The spin of five strongly repelling electrons on a six-site cluster with nine bonds

The six sites have one orbital each, and the nine bonds are 1–2–3–4–5, 1–4, 1–5, 1–6, 2–6 and 3–6. The Hamiltonian is H = −t Σ hᵢⱼ + U Σ nᵢ↑nᵢ↓, where hᵢⱼ = Σσ (c†ᵢσ cⱼσ + h.c.) hops along a bond. Here t = −1, so energies are in units of |t|.

This finite Hubbard model holds five electrons, and E(S) is its lowest energy with total spin S. Which spin does the ground state have at large U, and from which U on can that be proved?

Each U that suffices for the proof is rounded up, as are bounds marked ≤, and any U up to which a trial state wins is rounded down. Ratios and percentages come from the printed numbers.

The one-electron levels are −2.178651, −1.173571, −1, 0.109626, 1.155797 and 3.086799. The fully polarized state fills the lowest five, for an energy of −3.0868 at any U. There is one hole, and the product of the matrix elements −t is positive around every loop, so Nagaoka's theorem puts that state among the lowest at U = ∞. Let T be the hopping, P project on states with no doubly occupied site, and Q = 1 − P. At U = ∞ only PTP is left.

S | multiplets in P | in Q | lowest of T | lowest of PTP
1/2 | 30 | 180 | −7.7044 | −2.8776
3/2 | 24 | 60 | −6.4212 | −3.0009
5/2 | 6 | 0 | −3.0868 | −3.0868

The sextet wins at U = ∞, and since that state feels no repulsion, its energy E* ≈ −3.0868 is an upper bound at every U. For another spin, let γ be the height of PTP above E*, and κ the depth of T below E*, so that Q(H − E*)Q ≥ U − κ. With B = QTP, the Schur complement shows that this spin lies above E* once U > κ + ‖B(PTP − E*)⁻¹B†‖, and more crudely once U > κ + ‖B‖²/γ. For S = 3/2 the crude value is about 3.3344 + 13.26/0.0859. Keeping all of QHQ gives the exact U at which the spin passes E*. Each value is rounded up and verified (0.03 s in all), and covers every larger U.

S | κ | γ | ‖B‖² | U that suffices: crude | with the resolvent | with all of QHQ
1/2 | 4.6176 | 0.2092 | 19.07 | 95.8 | 45.5 | 40.3
3/2 | 3.3344 | 0.0859 | 13.26 | 158 | 49 | 44.8

So the ground state is a sextet for every U ≥ 44.8. The crude test asks for 3.5 times that, and the resolvent for 1.09 times. Trial states show where full polarization fails. Moving the top electron to the lowest orbital with its spin reversed gains 3.3344, and costs U times the double occupancy Σ⟨nᵢ↑⟩⟨nᵢ↓⟩ = 0.706×0.285 + 2×0.661×0.110 + 0.757×0.271 + 0.645×0.222 + 0.571×0.001 ≈ 0.696. A Gutzwiller factor g on the doubly occupied amplitudes trades one for the other.

g | ⟨T⟩ − E* ≤ | double occupancy ≤ | beats E* for U <
1 | −3.3344 | 0.69604 | 4.79
0.7 | −3.1587 | 0.52876 | 5.97
0.5 | −2.6757 | 0.36406 | 7.34
0.3 | −1.6512 | 0.17088 | 9.66
0.2 | −0.9054 | 0.08391 | 10.79
0.1 | −0.0537 | 0.02239 | 2.39
0.05 | 0.3833 | 0.00570 | never

The best state with one reversed spin beats E* up to U = 44.7. The threshold for full polarization therefore lies between 44.7 and 44.8. The table's best Gutzwiller state gets to 24% of the latter. Uncertified values of E(S) − E*, for the spins that depend on U, are:

U | S = 1/2 | S = 3/2
1 | −3.748 | −2.684
2 | −3.037 | −2.134
5 | −1.675 | −1.083
10 | −0.754 | −0.436
20 | −0.235 | −0.120
50 | 0.043 | 0.009
100 | 0.127 | 0.048

Other electron numbers N < 6 go the same way. Near ties at U = ∞ are left undecided.

N | E* | other S | κ | γ | ‖B‖² | U with the resolvent | with all of QHQ
2 | −3.356 (S = 0 or 1, within 0.01) | – | – | – | – | – | –
3 | −4.3522 (S = 3/2) | 1/2 | 1.1787 | 0.2743 | 14.25 | 17.3 | 13.2
4 | −4.5088 (S = 0) | 1 | 2.0221 | 0.0307 | 14.29 | 172 | 168
4 | the same | 2 | −0.2662 | 0.2662 | 0.00 | 0 | 0